Three gravitating masses, 1, 1 and 5

In the 3D continuum (ħ = 1), three particles with masses 1, 1 and 5 have
H = p₁²/2 + p₂²/2 + p₃²/10 − 1/r₁₂ − 5/r₁₃ − 5/r₂₃.
E is the bottom of the spectrum at zero total momentum, with no exchange symmetry imposed.

Final and intermediate bounds are rounded outwards (lower ones down, upper ones up), with their coefficients rounded in the safe direction and the minima after the result to the nearest. Gaps come from the printed bounds.

1. Pairs. If the momentum k is conjugate to a separation r, then ak² − g/r is a hydrogen atom, so at least −g²/(4a). A sum of such terms is at least the sum of their minima. If each particle splits its kinetic energy equally among its pairs, they get a = 1/2, 0.3, 0.3, and E ≥ −(1/(1/2) + 2·25/0.3)/4 = −253/6 ≥ −42.17.

2. Pairs at zero total momentum. Each of these momenta is conjugate to its pair's separation, and is squared using p₁ + p₂ + p₃ = 0:
k₁₂ = p₁/2 − p₂/2, k₁₂² = p₁²/2 + p₂²/2 − p₃²/4
k₁₃ = 7p₁/8 − p₃/8, k₁₃² = 7p₁²/8 − 7p₂²/64 + p₃²/8
k₂₃ = 7p₂/8 − p₃/8, k₂₃² = −7p₁²/64 + 7p₂²/8 + p₃²/8
The kinetic energy is at least 0.153k₁₂² + 0.553k₁₃² + 0.553k₂₃², term by term:
p₁²: (1/2)·0.153 + (7/8)·0.553 − (7/64)·0.553 ≤ 1/2
p₂²: (1/2)·0.153 − (7/64)·0.553 + (7/8)·0.553 ≤ 1/2
p₃²: −(1/4)·0.153 + (1/8)·0.553 + (1/8)·0.553 = 0.1
So E ≥ −(1/0.153 + 2·25/0.553)/4 ≥ −24.24.

3. Local energy. The positive ψ = exp(−r₁₂/2 − 25r₁₃/6 − 25r₂₃/6) cancels every 1/r, and by Barta's inequality E is at least the least value of
Hψ/ψ = −1/4 − 125/12 − 125/12 − (25/12)·cos θ₁ − (25/12)·cos θ₂ − (125/36)·cos θ₃,
where θᵢ is the triangle's angle at i. With unit vectors eᵢ along the opposite sides, taken round the triangle, Σ wᵢ cos θᵢ = w₁w₂w₃(Σ 1/wᵢ² − |Σ eᵢ/wᵢ|²)/2. Dropping the square leaves ((125/36)·(25/12)/(25/12) + (125/36)·(25/12)/(25/12) + (25/12)·(25/12)/(125/36))/2 = 295/72. So E ≥ −25.19.

4. A trial state. Any state's mean energy bounds E from above. Put r₁₂ = x + y, r₁₃ = x + z, r₂₃ = y + z, with volume r₁₂r₁₃r₂₃ dx dy dz. For the weight exp(−αx − βy − γz), let Π = αβγ. In units of 1/Π³, the overlap (the integral of 1) is 2(α + β + γ)(αβ + αγ + βγ) − 4Π, and the integral of 1/r₁₂ is 2α²β² + (α + β + γ)Π. By parts, ψ = e^(−F) has ⟨p²⟩ = ⟨∇²F⟩/2. Take ψ = exp(−r₁₂/2 − 5r₁₃/2 − 5r₂₃/2).
ψ² has (α, β, γ) = (6, 6, 10), Π = 360 and overlap 2·22·156 − 4·360 = 5424. 1/r₁₂ gives 2·36² + 7920 = 10512, 1/r₁₃ gives 2·60² + 7920 = 15120 and 1/r₂₃ gives 2·60² + 7920 = 15120.
Then p₁² gives (1/2)·10512 + (5/2)·15120 = 43056, p₂² gives (1/2)·10512 + (5/2)·15120 = 43056 and p₃² gives (5/2)·15120 + (5/2)·15120 = 75600. The kinetic energy is (1/2)·43056 + (1/2)·43056 + 0.1·75600 = 50616 and the net attraction is 10512 + 5·15120 + 5·15120 = 161712.
Multiplying the exponents by λ gives ⟨H⟩ ≤ 9.3319λ² − 29.814λ. At λ ≈ 1.597, E ≤ −29.814²/(4·9.3319) ≤ −23.81.

Result: −24.24 ≤ E ≤ −23.81. Relative to the trial state's total binding, 23.81, the gaps are 77.1% (equal shares), 1.8% (tuned shares) and 5.8% (local energy). A large basis gives −23.83 (uncertified), 0.41 above the lower bound and 0.02 below the upper.

In the trial state at λ = 1.597, ⟨p₁²⟩ ≈ 20.245, ⟨p₂²⟩ ≈ 20.245 and ⟨p₃²⟩ ≈ 35.548. The pair terms of step 2 then average:
12: 0.153·11.358 − 3.0951 ≈ −1.36, against the minimum −1.63
13: 0.553·19.944 − 5·4.4518 ≈ −11.23, against the minimum −11.30
23: 0.553·19.944 − 5·4.4518 ≈ −11.23, against the minimum −11.30